Sum-rule bounds on the Van Vleck susceptibility of formaldehyde oxide

Formaldehyde oxide, H₂COO, has a symmetric H₂C–O unit in the yz plane, with z pointing from C to O, and O′ turned about z by τ from the +y side. It has C–H = 1.09 Å, C–O = 1.26 Å, O–O′ = 1.32 Å, ∠HCO = 117°, ∠COO′ = 120° and τ = 0°. Ĥ is the Coulomb Hamiltonian of 8 electrons (16 more are frozen) in 8 orbitals: 1a″² 9a′² 10a′² 2a″² of Hartree–Fock (RHF) in aug-cc-pVDZ, and the 4 virtual combinations spanning their coupled response to a magnetic field along x. Its rounded integrals define a finite-basis problem, not the continuum one. Energies are in Eh, with totals counted from E(RHF) = −188.584 Eh. The Fock levels are 1a″ −0.678 (65% on O), 9a′ −0.586 (36% on O), 10a′ −0.421 (88% on O′), 2a″ −0.388 (76% on O′), v₁ 0.245, v₂ 0.318, v₃ 0.722 and v₄ 1.500. Percentages are uncertified weights of orbitals on sets of like atoms and, below, of vectors in excitations i → a of the RHF determinant (only the largest are listed).

ψ is the lowest of 900 ¹A′ states (in Cs). An excited state n, at ω above it, has strength s = |⟨n|L_x|ψ⟩|², with the electrons' angular momentum taken about the centre of nuclear charge. Bound ξ_xx = ½Σs/ω in atomic units, from the sums m_k = Σsωᵏ, which are expectation values in ψ, and a sharp floor under ω. Bounds are rounded outwards. Widths are taken from the printed bounds; other table entries, intermediate steps and diagnostics use unrounded values.

L_x takes ψ into 899 excited ¹A′ states, as 34% 10a′ → v₃, 33% 9a′ → v₂ and 17% 2a″ → v₄. The lowest (92% 2a″ → v₁) has ω ≥ Δ = 0.368. Both ψ and Δ come from an untimed diagonalization, and are then verified. The sums are m₀ = 19.3242, m₁ = 17.2671, m₂ = 18.8568 and m₃ = 24.3728. Putting every ω at Δ gives Unsöld's ξ_xx ≤ ½m₀/Δ = 9.6621/0.368 ≈ 26.3. The mean is a₁ = m₁/m₀ = 0.89355, so by convexity ξ_xx ≥ 9.6621/0.89355 ≈ 10.8. With the variance b₁² = m₂/m₀ − a₁² ≈ 0.17739, the worst case is a 2×2 matrix with elements a₁, b₁ and a* that has one level at Δ. That needs a* = 0.368 + 0.17739/(0.89355 − 0.368) ≈ 0.7055, so ξ_xx ≤ 9.6621/(0.89355 − 0.17739/0.7055) ≈ 15.1. From m₃ the true element is a₂ ≈ 1.301, and 9.6621/(0.89355 − 0.17739/1.301) ≈ 12.76 is a lower bound again. In general the sums through m_2k fix k Lanczos steps, and ξ_xx = ½m₀/(a₁ − b₁²/(a₂ − b₂²/…)). As the derivatives of 1/ω alternate in sign, this is too low when cut off after a_k (Gauss), and too high when closed by the a* that puts a pole at Δ (Radau):
k | a_k | b_k | a* | ξ_xx ≥ | ≤ | width/middle
1 | 0.8935 | 0.4212 | 0.7055 | 10.8 | 15.1 | 33%
2 | 1.301 | 0.3250 | 0.5454 | 12.76 | 13.18 | 3.2%
3 | 1.209 | 0.7889 | 1.306 | 12.92 | 13.06 | 1.1%
4 | 1.950 | 0.8834 | 1.581 | 12.995 | 13.033 | 0.29%
5 | 2.624 | 1.060 | 1.445 | 13.013 | 13.025 | 0.092%
6 | 2.801 | 1.361 | 1.734 | 13.0178 | 13.0219 | 0.031%
7 | 2.677 | 1.502 | 2.761 | 13.0197 | 13.0214 | 0.013%

The 7 steps take 4 ms. At k = 2, Gauss puts the rounded strengths 13.87 at 0.629 and 5.45 at 1.565, and Radau 2.48 at 0.368, 12.44 at 0.735 and 4.40 at 1.637. The uncertified spectrum's main lines are 0.887 at 0.369 (92% 2a″ → v₁), 7.04 at 0.619 (94% 9a′ → v₂) and 5.03 at 0.776 (91% 10a′ → v₃). Radau's pole at Δ gives 26% of its bound, and the real level 9.2% of ξ_xx. The upper side has 37% of the unrounded slack.

For comparison, coupled Hartree–Fock with all electrons and all of aug-cc-pVDZ gives ξ_xx = 20.7 (uncertified).